Barta bounds for the 3dπ level of NaF¹⁹⁺ at R = 0.8

An electron in ℝ³ has H = −½Δ − 11/r_A − 9/r_B in atomic units, with A and B fixed 0.8 apart. With ξ = (r_A+r_B)/0.8 and η = (r_B−r_A)/0.8, 3dπ is ρe^(iφ)f(ξ)g(η), in cylindrical ρ and φ, where f has no node and g has one node. We enclose its energy E without any integral.

Bounds are rounded outwards (lower ones down, upper ones up). Gaps come from the printed bounds.

For E = −(25/8)p², 2r_Ar_B(H−E) acts on fg as the sum of
X = −(ξ²−1)∂² − 4ξ∂ + p²(ξ²−1) − 16ξ and Y = −(1−η²)∂² + 4η∂ + p²(1−η²) − 1.6η.
X's lowest eigenvalue α and Y's second β grow with p and cancel at 3dπ, so α + β ≥ 0 at some p proves E ≥ −(25/8)p². Barta's inequality, applied between the nodes, keeps them within the ranges of Xf/f and Yg/g for trial functions with the right numbers of nodes. These ratios have poles unless Xf and Yg vanish at the nodes.

From below, take p = 2.65, t = (ξ−1)/(ξ+1) in [0,1), and f = (ξ+1)^(1.02) e^(−2.65ξ)h(t). Then Xf/f has the term (5.3×3.02 − 16)ξ ≥ 0.006, and the rest is −7.446 − 2.0604t − [t(1−t)²h″ + (2 − 10.56t − 2.04t²)h′]/h. Put h = exp(∫v dt) with v = 0.18. That makes the rest
−7.806 − 0.192t + 0.432t² − 0.0324t³,
whose turning and end values are −7.8060 at t = 0, −7.8277 at 0.23 and −7.5984 at 1. Adding the ξ term's 0.006, α ≥ −7.822.
Put g = (η−0.21)exp(∫v dη) with v = ℓ + (η−0.21)(0.99 − 0.07η), where ℓ ≈ 0.4394 has the least degree that makes Yg vanish at 0.21. Then Yg/g = 7.0225 − 1.6η − 7.0225η² − (1−η²)(1.0583 + 0.3251η + 0.9770η² − 0.1407η³ + 0.0049η⁴) + 4η(0.2315 + 1.0047η − 0.07η²) − (−2.2045 − 1.0188η − 1.98η² + 0.14η³), the last bracket coming from differentiating the factor (η−0.21). That is
8.1688 + 0.0195η − 0.9424η² + 0.0458η³ + 0.9721η⁴ − 0.1407η⁵ + 0.0049η⁶,
whose turning and end values are 8.2787 at η = −1, 7.9341 at −0.68, 8.1689 at 0.01, 7.9461 at 0.72 and 8.1280 at 1. So β ≥ 7.934, α + β ≥ 0.112, and E ≥ −(25/8)(2.65)² ≥ −21.95. Here and below, coefficients are shown rounded, but each step and value uses the exact ones.

From above, take p = 2.6, and f = (ξ+1)^(1.07) e^(−2.6ξ)h(t). Then Xf/f has the term (5.2×3.07 − 16)ξ ≤ −0.036, and the rest is −7.704 − 2.215t − [t(1−t)²h″ + (2 − 10.26t − 2.14t²)h′]/h. Put h = exp(∫v dt) with v = 0.18. That makes the rest
−8.064 − 0.401t + 0.45t² − 0.032t³,
whose turning and end values are −8.064 at t = 0, −8.156 at 0.47 and −8.047 at 1. Adding the ξ term's −0.036, α ≤ −8.08.
Put g = (η−0.19)exp(∫v dη) with v = ℓ + (η−0.19)(0.96 − 0.01η), where ℓ ≈ 0.394 has the least degree that makes Yg vanish at 0.19. Then Yg/g = 6.76 − 1.6η − 6.76η² − (1−η²)(1.007 + 0.388η + 0.921η² − 0.019η³ + 0.0001η⁴) + 4η(0.212 + 0.962η − 0.01η²) − (−2.230 − 0.808η − 1.92η² + 0.02η³)
= 7.983 − 0.332η − 0.907η² + 0.347η³ + 0.921η⁴ − 0.019η⁵ + 0.0001η⁶,
whose turning and end values are 8.002 at η = −1, 7.871 at −0.76, 8.012 at −0.18, 7.641 at 0.67 and 7.993 at 1. So β ≤ 8.02, α + β ≤ −0.06, and E ≤ −(25/8)(2.6)² ≤ −21.12.

At p = 2.65, α's floor −7.822 becomes −9.51 without the coefficient 0.18. At p = 2.65, β's floor 7.934 becomes 7.52 with the node 0.21 at 0.16, 7.70 with the node 0.21 at 0.26, 3.48 without the coefficient 0.99 and 7.888 without the coefficient −0.07. Without (ξ+1)^(1.02), Xf/f would fall like −5.4ξ and give no bound.

Tuning p, the nodes and the polynomials in the two exponents, of the listed degrees in t and η, gives these bounds on E. It starts from a fit to the finite-difference results below. The slack is how far the floors lie under α and β at the true p.
degrees | lower | upper | gap/(−E) | slack under α, β | time
0, 1 | −34.7 | −17.1 | 81% | 2, 4 | 30 ms
0, 2 | −24.2 | −20.6 | 17% | 2, 0.1 | 60 ms
1, 3 | −21.75 | −21.29 | 2.1% | 0.004, 0.06 | 80 ms
1, 4 | −21.66 | −21.54 | 0.55% | 0.004, 0.01 | 80 ms
2, 5 | −21.646 | −21.629 | 0.079% | 0.0006, 0.006 | 90 ms
3, 7 | −21.63576 | −21.63493 | 0.0038% | 3×10⁻⁶, 0.0002 | 0.2 s
4, 9 | −21.635438 | −21.635394 | 0.00020% | <10⁻⁶, 2×10⁻⁵ | 0.2 s

Finite differences, uncertified, give E ≈ −21.6354 and α = −β ≈ −7.948, with g vanishing at η ≈ 0.211.